LiHe⁴⁺ at a bond length of 1.5, lowest π state: bounding the electron's mean position along the axis from both sides by a moment bootstrap

An electron moves around two fixed nuclei on the z axis: A, of charge 3, at z = −0.75, and B, of charge 2, at z = 0.75. Its distances are a from A and b from B. E is the lowest level with angular momentum 1 about the z axis. In atomic units, without the constant Coulomb energy between A and B,
  H = −∇²/2 + V, with V = −3/a − 2/b.
Take it as known from a trial state that E ≤ −2.28495. The trial state's other means are not bounds, however. The task is to bound the electron's mean position along the axis in the exact state, without a basis set.

Use the prolate spheroidal coordinates λ = 2(a + b)/3 and μ = 2(a − b)/3, and let p = λ² − μ², so that λ ≥ 1, −1 ≤ μ ≤ 1 and V = 4μ/(3p) − 20λ/(3p). The lowest state is unique and has no nodes beyond those that its symmetry forces, so it is χ times a function of λ and μ, where χ = x + iy. As ∇²χ = 0, ∇²(χf) = χΔf, where Δf = ∇²f + 2∇χ·∇f/χ. Then
  |∇λ|² = 16(λ² − 1)/(9p), |∇μ|² = 16(1 − μ²)/(9p), ∇λ·∇μ = 0, Δλ = 64λ/(9p), Δμ = −64μ/(9p).
The quantity to bound is the mean of O = 3λμ/4. In the trial state, which comes from a large variational calculation, this mean is about −0.28 (computed).

Let ψ be the lowest state, ⟨X⟩ the mean of X with weight |ψ|², and g = ∇ ln(ψ/χ). For any function f, ⟨f(H − E)⟩ = 0, which after integrating by parts reads
  ⟨f|g|²/2 + f(V − E) − Δf/4⟩ = 0.
For any vector field Y, integrating by parts gives
  ⟨Y·g + div Y/2⟩ = 0,
where div includes the weight |χ|², so that div(h∇v) = ∇h·∇v + hΔv. Here Y and ∇f must stay bounded near the charges, have no jumps, and grow at most like a power, so that no boundary term is left. The bootstrap keeps a few of these identities, forgets that they come from a wave function, and allows any probability distribution of the configuration and of g that satisfies them. The bound is the most extreme mean of any allowed distribution. An identity that this distribution already satisfies can't improve it alone. One that it violates may not either, if other distributions tie with it. To prove a bound, add the identities with multipliers, so that f and Y become sums. Completing the square in g gives
  ⟨f(V − E) − Δf/4 + div Y/2 − |Y|²/(2f)⟩ ≤ 0, provided that f ≥ 0.
As f ≥ 0, this stays true with E raised to −2.28495. Call the function in these brackets U. Then if O + U ≥ C everywhere, ⟨O⟩ ≥ C, and if O − U ≤ C everywhere, ⟨O⟩ ≤ C. “Proved” means that this was verified rigorously for all configurations by Bernstein subdivision. Proved bounds are rounded outwards. Limits are for ε → 0⁺, and a vanishing probability can still add to a mean that is large there. The distributions are rounded, so they meet even the kept identities only to within about 3% of their terms.

Each round scans a list of 27 simple identities (26 for the upper bound) for single additions, taking each f with its matching Y. It also looks for groups, by adding all the identities up to some degree and, if they gain, dropping the least useful in turn. It sets aside additions that gain too little, are numerically doubtful, or would bring more than 6 new identities or 14 in all. Of the rest it keeps the one with the largest estimate of ln(old gap/new gap)/(n + 1), even if another has a better bound. Here n is the number of identities added, and the gap is to the trial state's mean of O. Any other additions shown are picked afterwards, and only if their bounds are worse and don't nearly tie. The tests on the distributions also come afterwards, and play no part in the choice.

First the lower bound. Start with (1) and (2):
  (1) f = 1: ⟨|g|²⟩/2 + 4⟨μ/p⟩/3 − 20⟨λ/p⟩/3 − E = 0.
  (2) Y = ∇λ: ⟨∇λ·g⟩ + 32⟨λ/p⟩/9 = 0.
No bound is found with these alone, so the search first adds (3):
  (3) f = λ: ⟨λ|g|²⟩/2 − 16⟨λ/p⟩/9 − 20⟨λ²/p⟩/3 + 4⟨λμ/p⟩/3 − E⟨λ⟩ = 0.
With f = 0.35λ − 0.3 and Y = 0.6∇λ, ⟨O⟩ ≥ −2.5 is proved.

Round 1. Some of the candidate identities:
  (4) f = μ: ⟨μ|g|²⟩/2 + 16⟨μ/p⟩/9 − 20⟨λμ/p⟩/3 + 4⟨μ²/p⟩/3 − E⟨μ⟩ = 0.
  (5) Y = μ∇λ: ⟨μ∇λ·g⟩ + 32⟨λμ/p⟩/9 = 0.
  (6) Y = λ∇μ: ⟨λ∇μ·g⟩ − 32⟨λμ/p⟩/9 = 0.
  (7) Y = μ∇μ: ⟨μ∇μ·g⟩ + 8⟨1/p⟩/9 − 40⟨μ²/p⟩/9 = 0.
  (8) Y = ∇μ: ⟨∇μ·g⟩ − 32⟨μ/p⟩/9 = 0.
Adding identities to those kept so far would give (computed):
  (4) and (5): ⟨O⟩ ≥ −2.36
  (6): ⟨O⟩ ≥ −1.91
  (5): no gain (meaning under about 1% of what is left to gain)
  (7): ⟨O⟩ ≥ −1.46
  (8): ⟨O⟩ ≥ −2.24
  (6) and (7): ⟨O⟩ ≥ −1.00
Keep (6) and (7). With f = 1.5 + 0.33λ and Y = 3∇λ + (λ − 1.2μ)∇μ, ⟨O⟩ ≥ −1.02 is proved.
The allowed distribution with the smallest ⟨O⟩ is about this one (computed), which no wave function has:
  probability 0.956 at λ = 1.96, μ = −0.52 (1.1 from A), with g = −1.4∇λ − 1.2∇μ
  probability 0.044 at λ = 1.5, μ = 1 (on the axis, 0.38 from B), with g = −1.5∇λ − 0.15∇μ
  probability 0.42ε at λ = 1/ε + 1, μ = −1 (far away, on the axis, on the side of A), with g = −3.03∇μ

Round 2. Some of the candidate identities, tested on this distribution with E = −2.28495:
  (8) as above.
    Here the left side is −0.417 + 0.370 ≈ −0.047.
  (9) f = λμ: ⟨λμ|g|²⟩/2 + 4⟨λμ²/p⟩/3 − 20⟨λ²μ/p⟩/3 − E⟨λμ⟩ = 0.
    Here the left side is −1.47 + 0.26 + 3.04 − 3.04 ≈ −1.21.
  (10) Y = λμ∇λ: ⟨λμ∇λ·g⟩ + 40⟨λ²μ/p⟩/9 − 8⟨μ/p⟩/9 = 0.
    Here the left side is 1.75 − 2.02 + 0.09 ≈ −0.18.
  (5) as above.
    Here the left side is 0.867 − 0.782 ≈ 0.085.
  (4) as above.
    Here the left side is −0.73 − 0.18 + 1.47 + 0.14 − 1.04 ≈ −0.34.
  (11) Y = λ∇λ: ⟨λ∇λ·g⟩ + 40⟨λ²/p⟩/9 − 8⟨1/p⟩/9 = 0.
    Here the left side is −3.89 + 4.92 − 0.27 ≈ 0.76.
Adding identities to those kept so far would give (computed):
  (8): ⟨O⟩ ≥ −0.96
  (9) and (10): ⟨O⟩ ≥ −0.79
  (5): ⟨O⟩ ≥ −0.97
  (4), (5) and (11): ⟨O⟩ ≥ −0.57
Keep (4), (5) and (11). Leaving one of them out would give, for example (computed):
  (4) and (5) alone: ⟨O⟩ ≥ −0.74
  (4) and (11) alone: ⟨O⟩ ≥ −0.71
With f = 1.6 + 0.992λ − 1.6μ and Y = (3.1 + 1.3λ − 1.6μ)∇λ + (1.1λ − 2.3μ)∇μ, ⟨O⟩ ≥ −0.59 is proved.
The allowed distribution with the smallest ⟨O⟩ is about this one (computed), which no wave function has:
  probability 0.328 at λ = 1.7, μ = 0.29 (1.1 from B), with g = −1.72∇λ − 0.43∇μ
  probability 0.31 at λ = 1.85, μ = −0.56 (0.97 from A), with g = −1.48∇λ − 0.767∇μ
  probability 0.27 at λ = 1.83, μ = −0.47 (1.0 from A), with g = −1.5∇λ − 0.742∇μ
  probability 0.06 at λ = 2.3, μ = −1 (on the axis, 0.98 from A), with g = −1.4∇λ − 0.881∇μ
  probability 0.022 at λ = 2, μ = 1 (on the axis, 0.75 from B), with g = −2.07∇λ + 0.05∇μ
  probability 0.01 at λ = 1.7, μ = 0.2 (1.1 from B), with g = −1.68∇λ − 0.48∇μ
  probability 0.28ε at λ = 1/ε + 1, μ = −1 (far away, on the axis, on the side of A), with g = −1.31∇λ − 1.11∇μ

Round 3. Some of the candidate identities, tested on this distribution with E = −2.28495:
  (8) as above.
    Here the left side is −0.267 + 0.243 ≈ −0.024.
  (10) as above.
    Here the left side is 1.62 − 1.21 + 0.06 ≈ 0.47.
Adding identities to those kept so far would give (computed):
  (8): ⟨O⟩ ≥ −0.542
  (10): ⟨O⟩ ≥ −0.462
Keep (10). With f = 2.47 + 0.77λ − 1.67μ and Y = (3.92 + 1.2λ − 2.3μ + 0.27λμ)∇λ + (1.3λ − 2.5μ)∇μ, ⟨O⟩ ≥ −0.466 is proved.
The allowed distribution with the smallest ⟨O⟩ is about this one (computed), which no wave function has:
  probability 0.654 at λ = 1.96, μ = −0.58 (1.0 from A), with g = −1.48∇λ − 0.808∇μ
  probability 0.29 at λ = 1.54, μ = 0.28 (0.95 from B), with g = −1.64∇λ − 0.41∇μ
  probability 0.056 at λ = 2.7, μ = 1 (on the axis, 1.3 from B), with g = −1.94∇λ − 0.35∇μ
  probability 0.18ε at λ = 1/ε + 1, μ = −1 (far away, on the axis, on the side of A), with g = −1.21∇λ − 1.69∇μ
  probability 0.036ε at λ = 1/ε + 1, μ = 1 (far away, on the axis, on the side of B), with g = −1.91∇λ − 1.69∇μ

Round 4. Some of the candidate identities, tested on this distribution with E = −2.28495:
  (9) as above.
    Here the left side is −0.68 + 0.22 + 1.78 − 1.40 ≈ −0.08.
  (12) f = λ²: ⟨λ²|g|²⟩/2 + 8⟨1/p⟩/9 − 40⟨λ²/p⟩/9 − 20⟨λ³/p⟩/3 + 4⟨λ²μ/p⟩/3 − E⟨λ²⟩ = 0.
    Here the left side tends to +∞.
  (13) Y = λ²∇λ: ⟨λ²∇λ·g⟩ + 16⟨λ³/p⟩/3 − 16⟨λ/p⟩/9 = 0.
    Here the left side tends to −∞.
  (8) as above.
    Here the left side is −0.263 + 0.227 ≈ −0.036.
Adding identities to those kept so far would give (computed):
  (9): ⟨O⟩ ≥ −0.439
  (12) and (13): ⟨O⟩ ≥ −0.370
  (8): ⟨O⟩ ≥ −0.425
Keep (12) and (13). With f = 5.2938 + 0.721λ − 2.1μ + 0.02λ² and Y = (7.394 + 1.6λ − 3μ − 0.03λ² + 0.23λμ)∇λ + (1.9λ − 4μ)∇μ, ⟨O⟩ ≥ −0.374 is proved.

Now the upper bound. Start with (1) and (2).
No bound is found with these alone, so the search first adds (3).
With f = 0.35λ − 0.03 and Y = 0.9∇λ, ⟨O⟩ ≤ 2.1 is proved.
The allowed distribution with the largest ⟨O⟩ is about this one (computed), which no wave function has:
  probability 1 at λ = 2.72, μ = 1 (on the axis, 1.3 from B), with g = −0.976∇λ
  probability 0.13ε at λ = 1, μ = ε − 1 (at A), with g = −2.81∇λ

Round 1. Some of the candidate identities, tested on this distribution with E = −2.28495:
  (8) as above.
    Here the left side is 0 − 0.325 ≈ −0.325.
  (7) as above.
    Here the left side is 0 + 0.197 − 0.984 ≈ −0.787.
  (6) as above.
    Here the left side is 0 − 1.28 ≈ −1.28.
Adding identities to those kept so far would give (computed):
  (8): ⟨O⟩ ≤ 1.99
  (7): ⟨O⟩ ≤ 0.66
  (6): ⟨O⟩ ≤ 1.84
Keep (7). With f = 2.6 + 0.4λ and Y = 5∇λ − 3μ∇μ, ⟨O⟩ ≤ 0.71 is proved.
The allowed distribution with the largest ⟨O⟩ is left out, because once rounded it would make an addition that gains look useless.

Round 2. Some of the candidate identities:
  (14) f = μ²: ⟨μ²|g|²⟩/2 − 8⟨1/p⟩/9 + 40⟨μ²/p⟩/9 − 20⟨λμ²/p⟩/3 + 4⟨μ³/p⟩/3 − E⟨μ²⟩ = 0.
  (15) Y = μ²∇λ: ⟨μ²∇λ·g⟩ + 32⟨λμ²/p⟩/9 = 0.
Adding identities to those kept so far would give (computed):
  (14) and (15): ⟨O⟩ ≤ 0.55
  (8): ⟨O⟩ ≤ 0.65
  (4) and (11): ⟨O⟩ ≤ 0.20
  (5): ⟨O⟩ ≤ 0.40
Keep (4) and (11). Leaving one of them out would give, for example (computed):
  (4) alone: ⟨O⟩ ≤ 0.35
  (11) alone: ⟨O⟩ ≤ 0.65
With f = 1.04 + 0.7λ + 0.68μ and Y = (2.1 + 0.8λ)∇λ − 1.3μ∇μ, ⟨O⟩ ≤ 0.22 is proved.
The allowed distribution with the largest ⟨O⟩ is about this one (computed), which no wave function has:
  probability 0.729 at λ = 1.63, μ = −0.26 (1.0 from A), with g = −1.7∇λ − 0.17∇μ
  probability 0.18 at λ = 2.64, μ = 1 (on the axis, 1.2 from B), with g = −1.18∇λ + 0.364∇μ
  probability 0.069 at λ = 2, μ = −0.94 (0.80 from A), with g = −2.05∇λ − 0.679∇μ
  probability 0.022 at λ = 1.9, μ = −0.8 (0.83 from A), with g = −1.98∇λ − 0.57∇μ
  probability 0.25ε at λ = 1/ε + 1, μ = 1 (far away, on the axis, on the side of B), with g = −1.14∇λ

Round 3. Some of the candidate identities, tested on this distribution with E = −2.28495:
  (5) as above.
    Here the left side is 0.271 − 0.329 ≈ −0.058.
  (8) as above.
    Here the left side is −0.085 + 0.248 ≈ 0.163.
  (10) as above.
    Here the left side is −0.348 − 0.395 + 0.062 ≈ −0.681.
  (6) as above.
    Here the left side is −0.141 + 0.329 ≈ 0.188.
Adding identities to those kept so far would give (computed):
  (5): ⟨O⟩ ≤ 0.20
  (8): ⟨O⟩ ≤ 0.18
  (10): ⟨O⟩ ≤ 0.07
  (6): ⟨O⟩ ≤ 0.19
Keep (10). With f = 2.6 + 0.42λ + 0.33μ and Y = (4 + 0.6λ − 0.29λμ)∇λ − 2μ∇μ, ⟨O⟩ ≤ 0.09 is proved.

Round 4. Adding identities to those kept so far would give (computed):
  (5), (8), (9) and (12): ⟨O⟩ ≤ −0.15
  (8): ⟨O⟩ ≤ 0.02
  (6): ⟨O⟩ ≤ 0.05
Keep (5), (8), (9) and (12). Leaving one of them out would give, for example (computed):
  (5), (8) and (9) alone: ⟨O⟩ ≤ −0.03
  (5), (8) and (12) alone: ⟨O⟩ ≤ −0.11
With f = 4.904 − 0.04λ − 1.27μ + 0.05λ² + λμ and Y = (6.42 + 0.5λ − 2μ + 1.26λμ)∇λ + (0.9 − 2.58μ)∇μ, ⟨O⟩ ≤ −0.147 is proved.

Together, −0.374 ≤ ⟨O⟩ ≤ −0.147.